An infinite trigonal-prismatic (1H) layer of SiTe₂, with a cell of 7.1 bohr and model ions

The sheet has two axes of 7.1 bohr at 120°, and each cell holds Si at (0, 0, 0) and Te at (1/3, 2/3, 3), (1/3, 2/3, −3), given as two fractions of those axes and a height z in bohr. The atoms are clamped model ions, with Z = 4, r_c = 1 for Si, and Z = 6, r_c = 1 for Te. They repel as point charges, and attract an electron by −Z[erf(2r/r_c + 2) + erf(2r/r_c − 2)]/2r. Electrons, N = 16 per cell, move in all of three-dimensional space with kinetic energy p²/2 and repulsion 1/r (atomic units). Bound the ground-state energy per cell, e, in the limit of large periodic supercells.

Bounds are rounded outwards (lower ones down, upper ones up). Gaps and percentages come from the printed numbers.

From below. Replace the repulsion by erf(r/s)/r with s = 1.7, which is smaller and has a positive Fourier transform. Its energy then lies above its tangent at any reference charge (Onsager). Neutralize each ion by Gaussian clouds ∝ exp(−r²/w²), with the charges Si 4 (w = 2.2); Te 6 (w = 2). The electrons become independent, and a cloud of charge q adds q erf(r/√(w² + s²))/r to its ion's potential, which makes it short-ranged:

r | 0.5 | 1 | 2 | 3 | 5
Si | 0.98 | −0.44 | −0.61 | −0.17 | −0.0088
Te | 1.6 | −0.54 | −0.84 | −0.21 | −0.0085

The constants per cell are −N/(s√π) = −5.310 for the electrons' self-energy, −14.856 for the clouds', and 1.189 from the leftover repulsions Σqq′ erfc(d/√(w² + w′² + s²))/d between sites at distance d. They come from these pairs, at unrounded d:

pair | d | number per cell | energy
Si–Te | 5.080 | 6 | 1.019
Te–Te | 6.000 | 1 | 0.061
Si–Si | 7.100 | 3 | 0.031
Te–Te | 7.100 | 6 | 0.071
Si–Te | 8.730 | 6 | 0.005
others | – | – | 0.002

Neumann walls can only lower the levels, so cut space at a centred slab of thickness 17. Outside it the potential exceeds −0.0034, so nothing there lies below the Fermi level, −0.126. Each screened ion's potential is negative from the walls on, so adding its mirror images lowers the potential inside and makes it periodic. Those bands are certified with 1448 cosine and plane waves, where a Schur complement for the others costs 0.0085, and on 100 k-points, where concavity in k costs 0.028. With both allowances they sum to at least −5.202, and the occupied ones, with all but the farthest waves' part of that complement, are:

band | parity | near k = 0 | sampled range | electrons | energy
1 | even in z | −0.634 | −0.634 to −0.562 | 2 | −1.182
2 | odd in z | −0.544 | −0.544 to −0.494 | 2 | −1.024
3 | even in z | −0.338 | −0.438 to −0.338 | 2 | −0.797
4 | even in z | −0.190 | −0.314 to −0.190 | 2 | −0.554
5 | odd in z | −0.178 | −0.295 to −0.177 | 2 | −0.507
6 | even in z | −0.190 | −0.270 to −0.190 | 2 | −0.487
7 | odd in z | −0.121 | −0.223 to −0.121 | 1.98 | −0.344
8 | odd in z | −0.121 | −0.150 to −0.121 | 1.62 | −0.223
9 | even in z | −0.145 | −0.148 to −0.087 | 0.4 | −0.054
The energies total −5.172. Concavity, the farthest waves and rounding take off another 0.030.

From above. Take Bloch orbitals that vanish on the walls (1363 waves, periodic parts frozen around each of 36 k-points). Confining the electric field to the slab can only raise its energy (Thomson), which bounds the electrostatics by an Ewald sum over mirror images, whose cores only repel. The freezing damps exchange at separation r by no more than a factor 1 − (r/20)², and what lies beyond is negative and dropped.

trial state | kinetic | ions and Hartree ≤ | exchange ≤ | e ≤ | time
unpolarized | 6.421 | −22.168 | −4.194 | −19.94 | 39 s

The lower bound depends on the clouds as follows, each with its own s. The sums list the three constants in the order above, and gaps are relative to the trial state's exchange energy.

clouds | s | constants + bands | e ≥ | gap to −19.94, over 4.194 | time
points (w = 0) | 2.5 | −3.611 − 19.859 + 0.121 − 3.589 | −26.94 | 167% | 3 s
Si 4 (w = 2.2); Te 6 (w = 2) | 1.7 | −5.310 − 14.856 + 1.189 − 5.202 | −24.18 | 101% | 3 s

At fixed clouds, s trades two losses, measured here in the best trial state: the dropped repulsion erfc(r/s)/r, mirror images included, and the energy of the density's fluctuations about its mean.

s | dropped repulsion | fluctuations | constants + bands | e ≥
0.77 | 0.367 | 7.85 | −11.723 − 16.674 + 0.602 − 1.237 | −29.04
1.2 | 0.918 | 3.99 | −7.523 − 15.928 + 0.798 − 2.428 | −25.09
1.7 | 1.90 | 2.20 | −5.310 − 14.856 + 1.189 − 5.202 | −24.18
2.1 | 2.95 | 1.49 | −4.299 − 13.936 + 1.669 − 8.064 | −24.63
2.5 | 4.22 | 1.07 | −3.611 − 13.023 + 2.329 − 11.343 | −25.65

The walls can also be moved in. The spreads are the electrons' uncertified rms z.

slab | potential outside ≥ | e ≥ (Neumann) | spread | e ≤ (Dirichlet) | spread
13 | −0.11 | −24.30 | 3.02 | −19.76 | 2.90
15 | −0.021 | −24.20 | 2.97 | −19.91 | 2.98
17 | −0.0034 | −24.18 | 2.94 | −19.94 | 3.01

So −24.18 ≤ e ≤ −19.94, a gap of 0.265 per electron. Per cell it is 101% of the trial exchange energy and 21% of the upper bound's size. Narrowing the slab to 13 costs 0.12 below and 0.18 above. At s = 1.7 the two losses make up 44.8% and 51.9% of the gap, and the band sum's allowances 0.9%, which leaves 2.4% for the rest.